Bottom of the lowest band, from local energies, in a face-centred cubic lattice with space group Fm3̄

A particle in the infinite continuum has H = −∇² + V, where

V = −2 C₁ + 0.6 C₂ + 0.2 C₃
C₁ = cos x cos y cos z
C₂ = cos 2x + cos 2y + cos 2z
C₃ = cos(4x + 2y) + cos(4x − 2y) + cyclic

Lengths are in units of a/2π and energies of (2πħ/a)²/2m, for a cube of side a. Reciprocal vectors G = (h, j, l) have integer entries that are all even or all odd, and |G|² = h² + j² + l². Bound the least energy E₀, which is measured from V's mean. “+ cyclic” adds the two images, under x → y → z → x, of all the terms before it in its sum.

Bounds are rounded outwards (lower ones down, upper ones up). Percentages come from the printed numbers.

Term by term V ≥ −(2×1 + 0.6×3 + 0.2×6) = −5, and subdividing the cell proves V ≥ v = −3.01. To improve on E₀ ≥ −3.01, write H = (∇ + ∇S)†·(∇ + ∇S) + ε, with S real and periodic. Here ε = V + ∇²S − |∇S|² is the local energy of exp(−S). The first term is nonnegative and annihilates exp(−S), so min ε ≤ E₀ ≤ max ε (Barta).

Build S from C₁, C₂ and C₃. Each symmetrized wave C below has −∇²C = tC, so its coefficient in ∇Cᵢ·∇Cⱼ is that in CᵢCⱼ times (tᵢ + tⱼ − t)/2.

wave | t | size at most
C₁ | 3 | 1
C₂ | 4 | 3
C₃ | 20 | 6
C₄ = cos(2x + 2y) + cos(2x − 2y) + cyclic | 8 | 6
C₅ = cos 3x cos y cos z + cyclic | 11 | 3
C₆ = cos 2x cos 2y cos 2z | 12 | 1
C₇ = cos 4x + cos 4y + cos 4z | 16 | 3
C₈ = cos 3x cos 3y cos z + cyclic | 19 | 3
C₉ = cos 4x cos 2y cos 2z + cyclic | 24 | 3
C₁₀ = cos 5x cos y cos z + cyclic | 27 | 3
C₁₁ = cos(4x + 4y) + cos(4x − 4y) + cyclic | 32 | 6
C₁₂ = cos 5x cos 3y cos z + cyclic | 35 | 3
C₁₃ = cos(6x + 2y) + cos(6x − 2y) + cyclic | 40 | 6
C₁₄ = cos 6x cos 2y cos 4z + cyclic | 56 | 3
C₁₅ = cos 8x + cos 8y + cos 8z | 64 | 3
C₁₆ = cos(8x + 4y) + cos(8x − 4y) + cyclic | 80 | 6

C₁² = 1/8 + (1/8) C₂ + (1/16) C₄ + (1/8) C₆, so |∇C₁|² = 3/8 + (1/8) C₂ − (1/16) C₄ − (3/8) C₆
C₁C₂ = (3/2) C₁ + (1/2) C₅, so ∇C₁·∇C₂ = 3 C₁ − C₅
C₁C₃ = (1/2) C₅ + (1/2) C₈ + (1/2) C₁₀ + (1/2) C₁₂, so ∇C₁·∇C₃ = 3 C₅ + C₈ − C₁₀ − 3 C₁₂
C₂² = 3/2 + C₄ + (1/2) C₇, so |∇C₂|² = 6 − 2 C₇
C₂C₃ = (1/2) C₄ + C₇ + 2 C₉ + (1/2) C₁₁ + (1/2) C₁₃, so ∇C₂·∇C₃ = 4 C₄ + 4 C₇ − 2 C₁₁ − 4 C₁₃
C₃² = 3 + C₇ + 4 C₉ + 4 C₁₄ + C₁₅ + (1/2) C₁₆, so |∇C₃|² = 60 + 12 C₇ + 32 C₉ − 32 C₁₄ − 12 C₁₅ − 10 C₁₆

For S = s₁C₁ + s₂C₂ + s₃C₃, ε has mean −0.375 s₁² − 6 s₂² − 60 s₃², and its terms include C₁ times −2 − 3 s₁ − 6 s₁s₂, C₂ times 0.6 − 4 s₂ − 0.125 s₁² and C₃ times 0.2 − 20 s₃.

The coefficients −2/3, 0.15 and 0.01 would make ∇²S cancel V. Tuned for a term-by-term estimate, S = −0.52 C₁ + 0.14 C₂ + 0.01 C₃ gives
ε = −0.225 − 0.0032 C₁ + 0.0062 C₂ + 0.0057 C₄ − 0.1144 C₅ + 0.1014 C₆ + 0.0268 C₇ + 0.0104 C₈ − 0.0032 C₉ − 0.0104 C₁₀ + 0.0056 C₁₁ − 0.0312 C₁₂ + 0.0112 C₁₃ + 0.0032 C₁₄ + 0.0012 C₁₅ + 0.001 C₁₆.
The waves add up to at most 0.8666 in size, so E₀ ≥ −1.092.

Tuned for the true minimum, S = −0.48 C₁ + 0.14 C₂ + 0.009 C₃ gives
ε = −0.20886 − 0.1568 C₁ + 0.0112 C₂ + 0.02 C₃ + 0.00432 C₄ − 0.10848 C₅ + 0.0864 C₆ + 0.028148 C₇ + 0.00864 C₈ − 0.002592 C₉ − 0.00864 C₁₀ + 0.00504 C₁₁ − 0.02592 C₁₂ + 0.01008 C₁₃ + 0.002592 C₁₄ + 0.000972 C₁₅ + 0.00081 C₁₆.
Subdivision proves −0.384 ≤ ε ≤ 0.81 everywhere.

Since min ε is concave in S, it can be maximized numerically, and then proved by subdivision. The listed waves join S in order of their terms' sizes in the last ε above. The shortfall is measured from the upper end of −0.222051 ≤ E₀ ≤ −0.222050, which Ritz's method and a Schur complement give in 591 fully symmetric functions (the ground state is positive, so it has that symmetry).

waves in S | rounded coefficients of C₁, C₂, C₃ | E₀ ≥ | relative shortfall | time
C₁, C₂ and C₃ | −0.48, 0.14, 0.009 | −0.362 | 63% | 1.3 s
+ C₅, C₆ | −0.51, 0.13, 0.009 | −0.298 | 34% | 0.5 s
+ C₇, C₁₂, C₁₃ | −0.51, 0.14, 0.010 | −0.245 | 10% | 0.7 s
+ C₄, C₈, C₉, C₁₀, C₁₁, C₁₄, C₁₅, C₁₆ | −0.51, 0.14, 0.010 | −0.2276 | 2.5% | 1.1 s

Second-order perturbation theory gives −2²×(1/8)/3 − 0.6²×(3/2)/4 − 0.2²×3/20 ≈ −0.3077, which is provably too low, by about 39% of |E₀|.

Scale V by λ, and compare the first row's bound and relative shortfall with those of the Schur complement on the 10 functions of least t, which lowers λV among the rest to a floor proved afresh for each λ. Barta's bounds use the unrounded coefficients.

λ | E₀ at most | floor of λV | rounded coefficients in S | Barta | Schur
0.25 | −0.017461594 | −0.751 | −0.15, 0.037, 0.002 | −0.0288 (65%) | −0.017461628 (0.00019%)
1 | −0.222050 | −3.01 | −0.48, 0.14, 0.009 | −0.362 (63%) | −0.222071 (0.0095%)
4 | −2.414 | −12.1 | −1.1, 0.49, 0.02 | −3.55 (47%) | −2.444 (1.2%)
16 | −23.9 | −48.1 | −0.75, 1.2, 0.07 | −25.9 (8.4%) | −35.7 (49%)

Barta's bound is the higher only at λ = 16.